Lehmann's bounds on four ³Σ⁺ and two ¹Σ⁺ levels of He₅H⁹⁺ (line, R = 1.25 bohr)

Two electrons move in the continuum around fixed nuclei: He(1), He(2), He(3), H, He(4) and He(5) lie on a line in that order, with spacing R, where R = 1.25. In atomic units Ĥ = h₁ + h₂ + 1/r₁₂, with h = −∇²/2 − 2/r_He(1) − 2/r_He(2) − 2/r_He(3) − 1/r_H − 2/r_He(4) − 2/r_He(5). Energies omit the nuclear repulsion, 2·2/1.25 + 3·4/1.25 + 2·2/2.5 + 2·4/2.5 + 2/3.75 + 2·4/3.75 + 2·4/5 + 4/6.25 ≈ 22.507. The point group is C∞v, of whose rotations about the z axis only multiples of 45° are used to sort the states. In each of the sectors ³Σ⁺ (totally symmetric) and ¹Σ⁺, the levels are E₀ ≤ E₁ ≤ …, with each multiplet counted once. Enclose the lowest few together.

Energy bounds are rounded outwards (lower ones and ρ down, upper ones up), and certified gaps are rounded up. Heights above E₀ and their percentages come from the printed bounds.

The states of h below −3.27 are counted by the eigenvalues above 1 of its Birman–Schwinger kernel. Expanding that in 2310 Sturmians, with a bound on the rest, shows that eigenvalue number 14 is at most 0.987, so there are only 13: 7×σ + 3×π. Gaussian orbitals |i⟩ approximate those, and 3×σ + 3×π more allow for correlation. Bounds on their residuals prove h ≥ Σ eᵢ|i⟩⟨i| − 3.27(1 − P), where P projects on all 22. These are the main ones used below, with their radius about the centre of charge, their mean inverse distance from each kind of centre (which shows where they sit) and their e:

orbital | √⟨r²⟩ | ⟨1/r_He(1)⟩ | ⟨1/r_He(2)⟩ | ⟨1/r_He(3)⟩ | ⟨1/r_H⟩ | ⟨1/r_He(4)⟩ | ⟨1/r_He(5)⟩ | e
1σ | 1.55 | 0.63 | 1.50 | 1.47 | 0.59 | 0.34 | 0.23 | −6.848
2σ | 2.14 | 0.28 | 0.41 | 0.47 | 0.83 | 1.72 | 0.87 | −6.250
3σ | 2.02 | 0.84 | 1.09 | 1.20 | 0.62 | 0.54 | 0.37 | −5.973
4σ | 2.56 | 0.73 | 0.52 | 0.53 | 0.81 | 0.65 | 0.98 | −5.093
5σ | 2.8 | 1.12 | 0.82 | 0.59 | 0.46 | 0.58 | 0.81 | −4.790

Without repulsion a configuration has its bare energy, the sum of its e. A state with an electron outside P is only known to lie above −6.848 − 3.27 = −10.118, a ceiling on every bound from these orbitals. Bazley's projection restores part of the repulsion: by Cauchy–Schwarz, 1/r₁₂ is at least the operator that is (Q r₁₂ Q)⁻¹ on a set Q of configurations and 0 elsewhere, so that replacement lowers every level.

Alone in Q, a configuration is lifted by 1/⟨r₁₂⟩, which is less than its true ⟨1/r₁₂⟩, while the others stay at their bare energies. The lowest few are:

sector | configuration | bare | ⟨r₁₂⟩ | bare + 1/⟨r₁₂⟩ | ⟨1/r₁₂⟩
³Σ⁺ | 1σ 2σ | −6.848 − 6.250 = −13.098 | 3.199 | −12.79 | 0.358
³Σ⁺ | 1σ 3σ | −6.848 − 5.973 = −12.821 | 2.051 | −12.33 | 0.590
³Σ⁺ | 2σ 3σ | −6.250 − 5.973 = −12.223 | 3.522 | −11.94 | 0.340
³Σ⁺ | 1σ 4σ | −6.848 − 5.093 = −11.941 | 2.896 | −11.60 | 0.444
³Σ⁺ | 1σ 5σ | −6.848 − 4.790 = −11.638 | 2.675 | −11.26 | 0.504
¹Σ⁺ | (1σ)² | −6.848 − 6.848 = −13.696 | 1.228 | −12.88 | 1.11
¹Σ⁺ | 1σ 2σ | −6.848 − 6.250 = −13.098 | 3.002 | −12.76 | 0.455
¹Σ⁺ | 1σ 3σ | −6.848 − 5.973 = −12.821 | 1.476 | −12.14 | 1.13
¹Σ⁺ | (2σ)² | −6.250 − 6.250 = −12.500 | 1.611 | −11.88 | 1.02
¹Σ⁺ | 2σ 3σ | −6.250 − 5.973 = −12.223 | 2.598 | −11.84 | 0.650

That projection supplies a ρ ≤ Eₙ. Take the lowest n Ritz functions ψ of K correlated Gaussians, with upper bounds λ and residuals r = (Ĥ − λ)ψ. If their matrix of (Ĥ − x)(Ĥ − ρ) has k negative eigenvalues, then at least k levels lie between x and ρ, so Eₙ₋ₖ > x. That is Lehmann's bound. Even with half its kinetic energy, h is certified to stay above −11.8. So with T the electrons' kinetic energy and any s > 0, Ĥ + c ≥ (T + s)/2 for c = 23.6 + s/2. Dividing the product by Ĥ + c gives a weighted bound, in which (ρ + c)μ takes the place of ‖r‖² when x is near λ, for a certified μ ≥ 2⟨r|(T + s)⁻¹|r⟩. For comparison, "one by one" estimates the gap from applying that to single functions from the top down, each taking as its ρ the better of the result for the level above and Bazley's bound on it.

³Σ⁺ has 10·9/2 (σ⊗σ) + 6·5/2 (π⊗π) = 60 configurations. With Q made from the lowest orbitals:

orbitals | size of Q | E₀ ≥ | E₁ ≥ | E₂ ≥ | E₃ ≥ | E₄ ≥
2 | 1 | −12.821 | −12.786 | −12.223 | −11.941 | −11.638
3 | 3 | −12.777 | −12.301 | −11.941 | −11.920 | −11.638
4 | 6 | −12.771 | −12.288 | −11.902 | −11.638 | −11.580
7 | 10 | −12.771 | −12.272 | −11.898 | −11.577 | −11.179
13 | 24 | −12.770 | −12.264 | −11.895 | −11.562 | −11.163
17 | 42 | −12.770 | −12.256 | −11.894 | −11.561 | −11.148
22 | 60 | −12.769 | −12.255 | −11.893 | −11.560 | −11.147

Take n = 4, ρ = −11.147, s = 5 and c = 26.1. In brackets is each Ritz value's gap to its weighted lower bound, with both rounded outwards:

K | λ₀ | λ₁ | λ₂ | λ₃ | seconds
8 | −12.348 (no bound) | −11.762 (no bound) | −11.243 (no bound) | −10.937 (no bound) | 0.5
16 | −12.625 (8.595) | −11.985 (5.719) | −11.622 (4.366) | −11.293 (3.269) | 0.9
32 | −12.697 (4.281) | −12.165 (2.715) | −11.777 (1.944) | −11.432 (2.205) | 2.0
64 | −12.744 (0.537) | −12.213 (0.779) | −11.853 (0.901) | −11.516 (1.188) | 4.7
128 | −12.754 (0.048) | −12.230 (0.106) | −11.873 (0.200) | −11.538 (0.443) | 16
256 | −12.7561 (0.0074) | −12.233 (0.017) | −11.877 (0.032) | −11.543 (0.070) | 56

At K = 256, the certified gaps compare with the estimates from the matrix's diagonal alone:

level | ‖r‖²/(ρ − λ) | unweighted gap | μ(ρ + c)/(ρ − λ) | weighted gap | one by one
E₀ | 1.14/1.6091 ≈ 0.71 | 2.5 | 0.000793·14.953/1.6091 ≈ 0.0074 | 0.0074 | 0.022
E₁ | 1.32/1.086 ≈ 1.2 | 1.6 | 0.00119·14.953/1.086 ≈ 0.016 | 0.017 | 0.050
E₂ | 1.35/0.730 ≈ 1.8 | 1.7 | 0.00153·14.953/0.730 ≈ 0.031 | 0.032 | 0.070
E₃ | 1.45/0.396 ≈ 3.7 | 1.9 | 0.00185·14.953/0.396 ≈ 0.070 | 0.070 | 0.070

Unweighted, λ − ‖r‖²/(ρ − λ) is lower for the top function (about −15.24) than for the first (−13.47), and counting down from ρ gives the lowest bound to E₀.

level | leading configurations (uncertified) | best enclosure | height above E₀
E₀ | 1σ 2σ 96% | [−12.7635, −12.7561] | —
E₁ | 1σ 3σ 95% | [−12.250, −12.233] | [0.5061, 0.5305] (±2.4%)
E₂ | 2σ 3σ 97% | [−11.893, −11.877] (Bazley's) | [0.8631, 0.8865] (±1.3%)
E₃ | 1σ 4σ 88%, 1σ 5σ 8% | [−11.560, −11.543] (Bazley's) | [1.1961, 1.2205] (±1.0%)

¹Σ⁺ has 10·11/2 (σ⊗σ) + 6·7/2 (π⊗π) = 76 configurations. With Q made from the lowest orbitals:

orbitals | size of Q | E₀ ≥ | E₁ ≥ | E₂ ≥
1 | 1 | −13.098 | −12.882 | −12.821
2 | 3 | −12.893 | −12.821 | −12.736
3 | 6 | −12.869 | −12.730 | −12.002
4 | 10 | −12.865 | −12.713 | −11.987
7 | 16 | −12.853 | −12.707 | −11.976
13 | 34 | −12.844 | −12.699 | −11.963
17 | 55 | −12.834 | −12.690 | −11.959
22 | 76 | −12.831 | −12.686 | −11.956

Take n = 2, ρ = −11.956, s = 5 and c = 26.1. In brackets is each Ritz value's gap to its weighted lower bound, with both rounded outwards:

K | λ₀ | λ₁ | seconds
8 | −12.490 (6.474) | −12.329 (5.420) | 0.6
16 | −12.669 (3.455) | −12.514 (3.040) | 1.3
32 | −12.757 (1.464) | −12.594 (1.403) | 2.5
64 | −12.791 (0.361) | −12.631 (0.407) | 6.0
128 | −12.799 (0.068) | −12.638 (0.082) | 17
256 | −12.8011 (0.0088) | −12.640 (0.012) | 64

At K = 256, the certified gaps compare with the estimates from the matrix's diagonal alone:

level | ‖r‖²/(ρ − λ) | unweighted gap | μ(ρ + c)/(ρ − λ) | weighted gap | one by one
E₀ | 0.851/0.8451 ≈ 1.0 | 1.2 | 0.000522·14.144/0.8451 ≈ 0.0087 | 0.0088 | 0.047
E₁ | 0.866/0.684 ≈ 1.3 | 1.2 | 0.000538·14.144/0.684 ≈ 0.011 | 0.012 | 0.011

level | leading configurations (uncertified) | best enclosure | height above E₀
E₀ | 1σ 2σ 53%, (1σ)² 38% | [−12.8099, −12.8011] | —
E₁ | (1σ)² 55%, 1σ 2σ 37% | [−12.652, −12.640] | [0.1491, 0.1699] (±6.5%)